10 to 78 fermions held together by a Yukawa potential

N identical fermions move in the three-dimensional continuum at zero total momentum, with H = Σpᵢ²/2m + Σv(rᵢⱼ) over all pairs and v(r) = −exp(−0.2r)/r. Units are ħ = m = 1. They have four spin states. Bound the bottom E of the spectrum when these hold 3 + 3 + 2 + 2, 3 + 3 + 3 + 3, 8 + 8 + 7 + 7 or 20 + 20 + 19 + 19 particles.

Bounds are rounded outwards (lower ones down, upper ones up), with each boson energy in the summary rounded up. Gaps come from the printed numbers.

Pairs. At zero total momentum H is the sum over pairs of ap² + v with a = 2/N (Hall–Post), so an even pair is above that operator's lowest even level, and an odd pair above its lowest odd one (0 if there is none). Even pairs outnumber odd ones by at most Σ(column − row) over the Young diagram whose columns are the spin populations.
Stars. H is also half the sum, over each choice of a central particle, of the others moving independently around it in ap² + v with a = 1/(N − 1) (Lévy-Leblond). They must fill its levels by Pauli's rule. Let Fₙ be the sum of the lowest n states; labels such as 1p count the levels within a partial wave. A spin state with n particles then contributes [(N − n)Fₙ + nFₙ₋₁]/2.
Upper bounds come from determinants of oscillator orbitals, the lowest being exp(−r²/2s), filled in the order x, y, z, xx, xy, xz, yy, …. With Q quanta, their internal kinetic energy is (Q + (3/2)(N − 1))/2s, and their potential energy is a sum of Talmi integrals Iₖ, the means of v in the densities r²ᵏ exp(−r²/2s). As v is concave in r², any tangent α + λr² lies above it, and that solvable problem bounds E from the same side (envelope theory).

N = 3 + 3 + 2 + 2. At a = 1/5 the even and odd levels are at least −1.062 and −0.148. The diagram gives 5, so at least 20 of the 45 pairs are odd, and E ≥ 25 × (−1.062) + 20 × (−0.148) ≥ −29.51. At a = 1/9 the lowest states are at or above −2.057 (1s), −0.387 (2s) and −0.384 (1p ×3), so E ≥ 7 F₃ + 11 F₂ + 2 F₁ = 7 × (−2.828) + 11 × (−2.444) + 2 × (−2.057) ≥ −50.80. The determinant has Q = 6 and ⟨H⟩ = 9.75/s + (87/4)I₀ + (33/2)I₁ + (27/4)I₂. At s = 0.474, I₀, I₁, … ≈ −0.9791, −0.5990, −0.4492, so ⟨H⟩ ≈ 20.57 − 34.21 and E ≤ −13.64. The tangent at r = 2 has α ≈ −0.56977 and λ ≈ 0.058653, so E ≤ 45α + 19.5√(20λ) ≤ −4.51.

N = 3 + 3 + 3 + 3. At a = 1/6 the even and odd levels are at least −1.310 and −0.205. The diagram gives 6, so at least 30 of the 66 pairs are odd, and E ≥ 36 × (−1.310) + 30 × (−0.205) ≥ −53.31. At a = 1/11 the lowest states are at or above −2.556 (1s), −0.508 (2s) and −0.505 (1p ×3), so E ≥ 18 F₃ + 6 F₂ = 18 × (−3.569) + 6 × (−3.064) ≥ −82.63. The determinant has Q = 8 and ⟨H⟩ = 12.25/s + 30I₀ + 24I₁ + 12I₂. At s = 0.356, I₀, I₁, … ≈ −1.15496, −0.714691, −0.540619, so ⟨H⟩ ≈ 34.410 − 58.289 and E ≤ −23.87. The tangent at r = 1.74 has α ≈ −0.6793 and λ ≈ 0.09034, so E ≤ 66α + 24.5√(24λ) ≤ −8.75.

N = 8 + 8 + 7 + 7. At a = 1/15 the even and odd levels are at least −3.554 and −0.751. The diagram gives −55, so at least 245 of the 435 pairs are odd, and E ≥ 190 × (−3.554) + 245 × (−0.751) ≥ −860. At a = 1/29 the lowest states are at or above −7.053 (1s), −1.621 (2s), −1.620 (1p ×3), −0.624 (3s) and −0.622 (2p ×3), so E ≥ 22 F₈ + 31 F₇ + 7 F₆ = 22 × (−15.402) + 31 × (−14.780) + 7 × (−14.158) ≥ −897. The determinant has Q = 40 and ⟨H⟩ = 41.75/s + (7445/64)I₀ + (2841/16)I₁ + (1179/32)I₂ + (1093/16)I₃ + (2301/64)I₄. At s = 0.124, I₀, I₁, … ≈ −2.07660, −1.32475, −1.02533, −0.854956, −0.741845, so ⟨H⟩ ≈ 336.7 − 599.6 and E ≤ −262. The tangent at r = 1.13 has α ≈ −1.139 and λ ≈ 0.3389, so E ≤ 435α + 83.5√(60λ) ≤ −118.

N = 20 + 20 + 19 + 19. At a = 1/39 the even and odd levels are at least −9.552 and −2.243. The diagram gives −607, so at least 1805 of the 3003 pairs are odd, and E ≥ 1198 × (−9.552) + 1805 × (−2.243) ≥ −15492. At a = 1/77 the lowest states are at or above −19.051 (1s), −4.616 (2s, 1p ×3), −1.946 (3s, 2p ×3), −1.945 (1d ×5), −1.016 (4s), −1.015 (3p ×3) and −1.014 (2d ×5), so E ≥ 58 F₂₀ + 79 F₁₉ + 19 F₁₈ = 58 × (−61.113) + 79 × (−60.099) + 19 × (−59.085) ≥ −9415. The determinant has Q = 174 and ⟨H⟩ = 144.75/s + ⟨V⟩. At s = 0.0407, ⟨H⟩ ≈ 3557 − 6568 and E ≤ −3011. The tangent at r = 0.732 has α ≈ −1.8565 and λ ≈ 1.2624, so E ≤ 3003α + 289.5√(156λ) ≤ −1512.

Summary. The first bound puts every pair in the even level. The gap is between the best lower bound and the upper one, relative to the size of the lower bound.
N | no Pauli rule | parity | stars | upper bound | gap
3 + 3 + 2 + 2 | −47.79 | −29.51 | −50.80 | −13.64 | 54% (parity)
3 + 3 + 3 + 3 | −86.46 | −53.31 | −82.63 | −23.87 | 55% (parity)
8 + 8 + 7 + 7 | −1546 | −860 | −897 | −262 | 70% (parity)
20 + 20 + 19 + 19 | −28685 | −15492 | −9415 | −3011 | 68% (stars)
Subtracting the energy of a Gaussian state of as many bosons proves that antisymmetry costs at least −29.51 + 39.26 = 9.75 for N = 10, −53.31 + 71.46 = 18.15 for N = 12, −860 + 1299 = 439 for N = 30 and −9415 + 24256 = 14841 for N = 78.